The scattering length of the potential r/(1 + r)⁶ in the s wave, bounded by its Born series

In the continuum in three dimensions, H = −∇² + g v(r) (ħ = 1, mass ½), with v(r) = r/(1 + r)⁶. At zero energy and ℓ = 0 the radial function R approaches 1 − a/r. How tightly do N Born terms confine a at g = −41 and g = 1200, and what changes with v multiplied by 1/(1 + r)²?

Bounds are rounded outwards (lower ones down, upper ones up), as is the limit on the eigenvalues x, but coefficients in formulas go to the nearest. Percentages, except shares of μ, come from the printed numbers.

Expand r R = Σ(−g)ⁿfₙ from the free solution f₀ = y − 1, where y = 1 + r. Later orders are bounded and solve −fₙ₊₁″ = v fₙ with fₙ₊₁(0) = 0. Then a = m₀g − m₁g² + m₂g³ − …, with mₙ = fₙ₊₁(∞).

v f₀ = 1/y⁴ − 2/y⁵ + 1/y⁶
f₁ = 1/20 − 1/(6y²) + 1/(6y³) − 1/(20y⁴)
m₀ = 1/20 = 0.05
v f₁ = 1/(20y⁵) − 1/(20y⁶) − 1/(6y⁷) + 1/(3y⁸) − 13/(60y⁹) + 1/(20y¹⁰)
f₂ = 11/12600 − 1/(240y³) + 1/(400y⁴) + 1/(180y⁵) − 1/(126y⁶) + 13/(3360y⁷) − 1/(1440y⁸)
m₁ = 11/12600 ≈ 0.0008730159
v f₂ = 11/(12600y⁵) − 11/(12600y⁶) − 1/(240y⁸) + 1/(150y⁹) + 11/(3600y¹⁰) − 17/(1260y¹¹) + 17/(1440y¹²) − 23/(5040y¹³) + 1/(1440y¹⁴)
f₃ = 367/19656000 − 11/(151200y³) + 11/(252000y⁴) + 1/(10080y⁶) − 1/(8400y⁷) − 11/(259200y⁸) + 17/(113400y⁹) − 17/(158400y¹⁰) + 23/(665280y¹¹) − 1/(224640y¹²)
m₂ = 367/19656000 ≈ 0.00001867114
m₃ = 28783/70171920000, m₄ ≈ 9.054889×10⁻⁹, m₅ ≈ 2.000838×10⁻¹⁰, m₆ ≈ 4.422078×10⁻¹²

These are moments of a positive measure μ on the eigenvalues x of the Birman–Schwinger kernel K = √v (−∇²)⁻¹ √v, and a = ∫ g dμ/(1 + gx). Here Tr K = 1/30 ≈ 0.033333 and Tr K² = 13/25200 ≈ 0.00051587, which exceeds each x², so 0 < x < 1/44. For g > −44, Jensen's inequality for dμ shows that (g/20)/(1 + 11g/630) is below a for repulsion and above it for attraction. For x dμ it gives a ≤ g/20 − (11g²/12600)/(1 + 367g/17160). For (1 − 44x)dμ, whose mean is (m₁ − 44m₂)/(m₀ − 44m₁) = 253/56940, it gives a ≥ (69277g/4809840)/(1 + 253g/56940) + (34243g/961968)/(1 + g/44). With m₀m₂ − m₁² = 283/1651104000, m₀m₃ − m₁m₂ = 443/105257880000 and m₁m₃ − m₂² ≈ 9.4806×10⁻¹², the two-point Gauss rule sharpens the first formula to (g/20 + 0.000354726g²)/(1 + 1772g/72165 + 0.0000553124g²). Decimals are shown rounded, while these formulas, the Born sums and the bounds use unrounded ones. The tables use such rules for N moments, fixing nodes at the ends of the range as needed (Radau, Lobatto), and gaps are relative to a as found by direct integration.

At g = −41 the sector has no bound state, since 41 < 44:
N | Born sum | lower | upper | gap
1 | −2.050 | −30.1 | −2.0 | 164%
2 | −3.518 | −23.6 | −7.2 | 96%
3 | −4.804 | −22.2 | −13.9 | 48%
4 | −5.963 | −21.3 | −16.85 | 26%
5 | −7.013 | −19.0 | −17.126 | 11%
6 | −7.963 | −17.35 | −17.14303 | 1.2%
7 | −8.824 | −17.1509 | −17.143582 | 0.043%
Direct integration (uncertified) gives −17.143600, so the four-term sum misses by 65% and the Gauss rule by 1.7%.

At g = 1200 the series diverges, its radius being below m₀/m₁ ≈ 57.27:
N | Born sum | lower | upper | gap
1 | 60.00 | 2.12 | 60.0 | 886%
2 | −1197 | 2.73 | 15.54 | 196%
3 | 31070 | 4.24 | 12.86 | 132%
4 | −819500 | 5.18 | 10.93 | 88%
5 | 2.171×10⁷ | 5.31 | 7.46 | 33%
6 | −5.757×10⁸ | 6.27 | 7.38 | 17%
7 | 1.527×10¹⁰ | 6.29 | 6.64 | 5.4%
Direct integration (uncertified) gives 6.53, so the upper bound has 77% of the slack at N = 4.

With v multiplied by 1/(1 + r)²:
v f₀ = 1/y⁶ − 2/y⁷ + 1/y⁸
f₁ = 1/140 − 1/(20y⁴) + 1/(15y⁵) − 1/(42y⁶)
m₀ = 1/140 ≈ 0.007142857
v f₁ = 1/(140y⁷) − 1/(140y⁸) − 1/(20y¹¹) + 7/(60y¹²) − 19/(210y¹³) + 1/(42y¹⁴)
f₂ = 127/3153150 − 1/(4200y⁵) + 1/(5880y⁶) + 1/(1800y⁹) − 7/(6600y¹⁰) + 19/(27720y¹¹) − 1/(6552y¹²)
m₁ = 127/3153150 ≈ 0.00004027718
m₂ ≈ 2.593308×10⁻⁷, m₃ ≈ 1.698923×10⁻⁹
Now Tr K = 1/105 ≈ 0.0095238 and Tr K² = 19/420420 ≈ 0.000045193, so 0 < x < 1/148. For g > −148, 0.00154987g/(1 + 0.00160448g) + 0.00559299g/(1 + g/148) ≤ a ≤ g/140 − (127g²/3153150)/(1 + 0.00643865g). At g = −41 that is −0.38520 ≤ a ≤ −0.38484, around the integrated −0.3850076, a gap of 0.094% instead of 48%. The Gauss rule (g/140 + 0.0000121835g²)/(1 + 0.00734449g + 5.10784×10⁻⁶ g²) gives a ≤ −0.3850053. Numerically, the largest x is 1/152.1 instead of 1/45.24, and its share of μ 84% instead of 76%.